Bottom of the lowest band, from local energies, in a hexagonal lattice with space group P6₃/mmc

A particle in the infinite continuum has H = −∇² + V, where

V = −0.1 C₁ + 0.05 C₂
C₁ = cos x + cos y + cos(x − y)
C₂ = [sin x − sin y − sin(x − y)] sin z

The coordinates are the phases bᵢ·r of the cell's reciprocal basis, so ∇² = ∂x² + ∂x∂y + ∂y² + 0.5∂z², with energies in units of ħ²b₁²/2m. Reciprocal vectors G = (h, j, l) have integer entries, and |G|² = h² + hj + j² + 0.5l². Bound the least energy E₀, which is measured from V's mean.

Bounds are rounded outwards (lower ones down, upper ones up). Percentages come from the printed numbers.

Term by term V ≥ −(0.1×3 + 0.05×3) = −0.45, and subdividing the cell proves V ≥ v = −0.301. To improve on E₀ ≥ −0.301, write H = (∇ + ∇S)†·(∇ + ∇S) + ε, with S real and periodic. Here ε = V + ∇²S − |∇S|² is the local energy of exp(−S). The first term is nonnegative and annihilates exp(−S), so min ε ≤ E₀ ≤ max ε (Barta).

Build S from C₁ and C₂. Each symmetrized wave C below has −∇²C = tC, so its coefficient in ∇Cᵢ·∇Cⱼ is that in CᵢCⱼ times (tᵢ + tⱼ − t)/2.

wave | t | size at most
C₁ | 1 | 3
C₂ | 1.5 | 3
C₃ = cos 2z | 2 | 1
C₄ = cos(2x − y) + cos(x − 2y) + cos(x + y) | 3 | 3
C₅ = [cos x + cos y + cos(x − y)] cos 2z | 3 | 3
C₆ = cos 2x + cos 2y + cos(2x − 2y) | 4 | 3
C₇ = [sin 2x − sin 2y − sin(2x − 2y)] sin z | 4.5 | 3
C₈ = [cos(2x − y) + cos(x − 2y) + cos(x + y)] cos 2z | 5 | 3
C₉ = [cos 2x + cos 2y + cos(2x − 2y)] cos 2z | 6 | 3

C₁² = 3/2 + C₁ + C₄ + (1/2) C₆, so |∇C₁|² = 3/2 + (1/2) C₁ − (1/2) C₄ − (1/2) C₆
C₁C₂ = −C₂ + (1/2) C₇, so ∇C₁·∇C₂ = −(1/2) C₂ − (1/2) C₇
C₂² = 3/4 − (1/2) C₁ − (3/4) C₃ + (1/2) C₄ + (1/2) C₅ − (1/4) C₆ − (1/2) C₈ + (1/4) C₉, so |∇C₂|² = 9/8 − (1/2) C₁ − (3/8) C₃ + (1/8) C₆ + (1/2) C₈ − (3/8) C₉

For S = s₁C₁ + s₂C₂, ε has mean −1.5 s₁² − 1.125 s₂², and its terms include C₁ times −0.1 − s₁ − 0.5 s₁² + 0.5 s₂² and C₂ times 0.05 − 1.5 s₂ + s₁s₂.

The coefficients −0.1 and 1/30 would make ∇²S cancel V. Tuned for a term-by-term estimate, S = −0.1 C₁ + 0.031 C₂ gives
ε = −0.016081125 − 0.0045195 C₁ + 0.0004 C₂ + 0.000360375 C₃ + 0.005 C₄ + 0.004879875 C₆ − 0.0031 C₇ − 0.0004805 C₈ + 0.000360375 C₉.
The waves add up to at most 0.05659 in size, so E₀ ≥ −0.0727.

Tuned for the true minimum, S = −0.1 C₁ + 0.026 C₂ gives
ε = −0.0157605 − 0.004662 C₁ + 0.0084 C₂ + 0.0002535 C₃ + 0.005 C₄ + 0.0049155 C₆ − 0.0026 C₇ − 0.000338 C₈ + 0.0002535 C₉.
At (0, π/2, π/2), ε ≈ −0.0307, and subdivision proves −0.0326 ≤ ε ≤ 0.029 everywhere.

Since min ε is concave in S, it can be maximized numerically, and then proved by subdivision. The listed waves join S in order of their terms' sizes in the last ε above. The shortfall is measured from the upper end of −0.01735289 ≤ E₀ ≤ −0.01735288, which Ritz's method and a Schur complement give in 833 fully symmetric functions (the ground state is positive, so it has that symmetry).

waves in S | rounded coefficients of C₁, C₂ | E₀ ≥ | relative shortfall | time
C₁ and C₂ | −0.10, 0.026 | −0.0319 | 84% | 0.1 s
+ C₄, C₆ | −0.10, 0.029 | −0.0228 | 31% | 0.2 s
+ C₇, C₈, C₉ | −0.10, 0.031 | −0.0192 | 11% | 0.5 s
+ C₃, C₅ | −0.10, 0.031 | −0.0189 | 8.9% | 0.4 s
+ 9 more from the previous row's ε | −0.10, 0.031 | −0.017397 | 0.25% | 0.7 s
+ 18 more from the previous row's ε | −0.10, 0.031 | −0.0173540 | 0.0065% | 1.5 s

Add one wave to C₁ and C₂ and optimize again, for six of the seven others. C₃ with a rounded coefficient of 0.00022 gives E₀ ≥ −0.0315 (removing 2.7% of the shortfall), C₄ with 0.0030 gives −0.0314 (3.4%), C₆ with 0.0017 gives −0.0252 (46%), C₇ with −0.00048 gives −0.0314 (3.4%) and C₉ with −5.7×10⁻⁵ gives −0.0315 (2.7%). C₈ removes little or nothing.

Second-order perturbation theory gives −0.1²×(3/2)/1 − 0.05²×(3/4)/1.5 ≈ −0.01625, which is provably too high, by about 6.4% of |E₀|.